Temple and Schur bounds for Fe₃ as a triangle

All 3 sites are Fe³⁺ (s = 5/2). H = Σ J Sᵢ·Sⱼ over 3 bonds (model values, cm⁻¹):
J = 44 on 1–3
J = 36 on 1–2
J = 35 on 2–3
Bound E(S), the lowest energy of total spin S, and find the ground state's spin.

Bounds are rounded outwards (lower ones down, upper ones up), and the terms of Schur's sum are rounded up. Errors and differences come from the printed numbers.

With S(…) summing spins, H is H₀ = 44 S₁·S₃ + 35 S(1,3)·S₂ plus V = S₁·S₂. If S(1,3) has spin a, H₀ has Kambe's levels ε = 4.5 a(a+1) + 17.5 S(S+1) − 538.125. Also S₁·S₂ ≥ −(5/2)×(5/2 + 1) = −8.75.

By Weyl, a sector's nth level is at least its nth ε − 8.75; ρ is this bound for n = 2. Its first Kambe state has ⟨H⟩ = η ≥ E, where each bond of V adds J × projection factors × the dot product of the groups it joins. V's squared elements w to other states follow from 6j symbols, and only nonzero ones are listed. Temple gives E ≥ η − Σw/(ρ − η) if η < ρ. The Schur complement gives E ≥ L if L < ρ and Σ w/(ε − 8.75 − L) ≤ η − L.

S = 3/2, 4 multiplets: a = 1 at ε = −463.5, 2 at −445.5, 3 at −418.5, 4 at −382.5.
  η = −463.5 + 1×(1/2)×(−7/2) = −465.25, and ρ = −454.25.
  To a = 2 at −445.5: w = 42/5 = 8.4
  Temple: E ≥ −465.25 − 8.4/11 ≥ −466.014.
  Schur: L = −465.967 works, as 8.4/11.717 ≤ 0.71691 ≤ 0.717.

S = 1/2, 2 multiplets: a = 2 at ε = −498, 3 at −471.
  η = −498 + 1×(1/2)×(−7) = −501.5, and ρ = −479.75.
  To a = 3 at −471: w = 27/16 = 1.6875
  Temple: E ≥ −501.5 − 1.6875/21.75 ≥ −501.578.
  Schur: L = −501.578 works, as 1.6875/21.828 ≤ 0.0774 ≤ 0.078.

Diagonalization certifies −465.73441 ≤ E(3/2) ≤ −465.73440. Errors from that upper end, relative to η − E ≈ −465.25 + 465.7344 = 0.4844, with Schur and Ritz keeping the lowest Kambe states exactly:
  Weyl: ≥ −472.25 (1345%)
  Temple: ≥ −466.014 (58%)
  1 state: ≥ −465.967 (48%), ≤ −465.25 (100%)
  2 states: ≥ −465.73487 (0.097%), ≤ −465.7305 (0.81%)
  3 states: ≥ −465.73441 (<0.01%), ≤ −465.73440 (<0.01%)
With the true second level, about −448.008, in place of ρ, Temple's formula would give −465.25 − 8.4/17.242 ≈ −465.7372, an error of 0.58%.

For other spins Weyl gives E(5/2) ≥ −393.75 from a = 0, E(7/2) ≥ −262.25 from a = 1, E(9/2) ≥ −86.75 from a = 2, and no less for the rest. So S = 1/2 is lowest, by between −465.73441 + 501.5 = 35.76559 and −465.7344 + 501.578 = 35.8436 cm⁻¹.